Partition function of an Ising ferromagnet on a random cubic graph

Spins σ = ±1 on sites a to j have H = −ΣJσσ′ over 15 bonds.
J = 1: ad, ch, fg, fh
J = 2: ce, eg, gi
J = 3: ab, aj, bf, bj, ci, de, dh, ij
Bound ln Z at kT = 5.

Bounds are rounded outwards (lower ones down, upper ones up), and the gaps between them come from the printed numbers.

As a trial state, keep only the tree aj, bf, bj, ce, ci, de, dh, gi, ij. Correlations multiply along it, with t₁ = tanh(1/5) = 0.1974, t₂ = tanh(2/5) = 0.3799 and t₃ = tanh(3/5) = 0.5370, so the other bonds' J⟨σσ⟩ are: ab via j, 3t₃²; ad via jice, t₂t₃⁴; ch via ed, t₂t₃²; eg via ci, 2t₂²t₃; fg via bji, t₂t₃³; fh via bjiced, t₂t₃⁶. Gibbs–Bogoliubov adds (3t₃² + 2t₂²t₃ + t₂t₃² + t₂t₃³ + t₂t₃⁴ + t₂t₃⁶)/T to 10 ln 2 + 7 ln cosh(3/5) + 2 ln cosh(2/5), so ln Z ≥ 8.524. Retuning the tree's correlations gives 8.668, with bj moving most, to 0.81.

If a random tree contains each bond with probability ρ, then H is the mean of tree models with couplings J/ρ, and convexity bounds ln Z from above. With the two trees
ab, ad, bf, bj, ce, eg, fg, fh, ij
ab, aj, bf, ch, ci, de, dh, gi, ij
equally likely, ln Z ≤ 10 ln 2 + 3 ln cosh(3/5) + 2 ln cosh(2/5) + (5/2) ln cosh(6/5) + (3/2) ln cosh(4/5) ≤ 9.519. Weighting all spanning trees by Π|J| makes ρ = |J| times the effective resistance: it runs from about 0.40 on ch to about 0.77 on bf. The unrounded values give 9.378.

Any n sites can hold Σρ ≤ n − 1, and within that limit the best ρ evens out |J|/ρ. Taking the densest part each time, and then contracting it, gives ab, aj, bj, with Σ|J| = 9 for two tree bonds; then the rest, with Σ|J| = 25 for seven tree bonds. So ln Z ≤ 10 ln 2 + 2 ln cosh(9/10) + 7 ln cosh(5/7) ≤ 9.303, whatever the signs.

Splitting Z by the relative signs of some spins merges them into one, which feels the sum of their fields. Each line bounds one branch's ln Z with its own best ρ, after any constant ΣJσσ′/T among the merged spins.
c = g: field 4e + f + h + 5i; 9 ln 2 + ln cosh(1) + 2 ln cosh(9/10) + 5 ln cosh(4/5) ≤ 8.8456
c = −g: field −f + h + i; 9 ln 2 + 2 ln cosh(9/10) + 4 ln cosh(3/5) + 2 ln cosh(1/2) ≤ 7.8788
c = g = d: field a + 7e + f + 4h + 5i; 8 ln 2 + ln cosh(7/5) + ln cosh(1) + 2 ln cosh(9/10) + 3 ln cosh(13/15) ≤ 8.4732
c = g = −d: field −a + e + f − 2h + 5i; 8 ln 2 + ln cosh(1) + 2 ln cosh(9/10) + 2 ln cosh(4/5) + ln cosh(3/5) + ln cosh(1/5) ≤ 7.4702
c = −g = d: field a + 3e − f + 4h + i; 8 ln 2 + 2 ln cosh(9/10) + ln cosh(4/5) + 3 ln cosh(2/3) + ln cosh(3/5) ≤ 7.3482
c = −g = −d: field −a − 3e − f − 2h + i; 8 ln 2 + 2 ln cosh(9/10) + 5 ln cosh(3/5) ≤ 7.1156
The table sums Z over these branches and those of further splits, giving each its own retuned tree for the lower bound. The spins are picked greedily for the upper bound, in an untimed search. Gaps are relative to ln Z − 10 ln 2, which by enumeration is 1.936.
spins merged | ln Z ≥ | ln Z ≤ | gap | time
cg | 8.752 | 9.168 | 21% | 0.09 s
cgd | 8.784 | 9.141 | 18% | 0.1 s
cgdh | 8.790 | 9.067 | 14% | 0.2 s
cgdhj | 8.828 | 9.009 | 9.3% | 0.4 s
cgdhjb | 8.867 | 8.868 | 0.052% | 0.07 s

Of one ring of 3 bonds, none is frustrated; of two rings of 4 bonds, none is frustrated. Enumeration gives the levels −34 (×2), −24 (×6), −22 (×6), −20 (×12), … and ln Z = 8.867. Bethe's choice ρ = 1 gives 8.606, which the bounds already show to be too low. At other temperatures, without branching, ln Z is bounded as follows.
T | tree ≥ | exact | reweighted ≤
20 | 7.02 | 7.04 | 7.10
10 | 7.32 | 7.40 | 7.57
5/2 | 14.38 | 14.42 | 14.74
5/4 | 27.89 | 27.89 | 27.92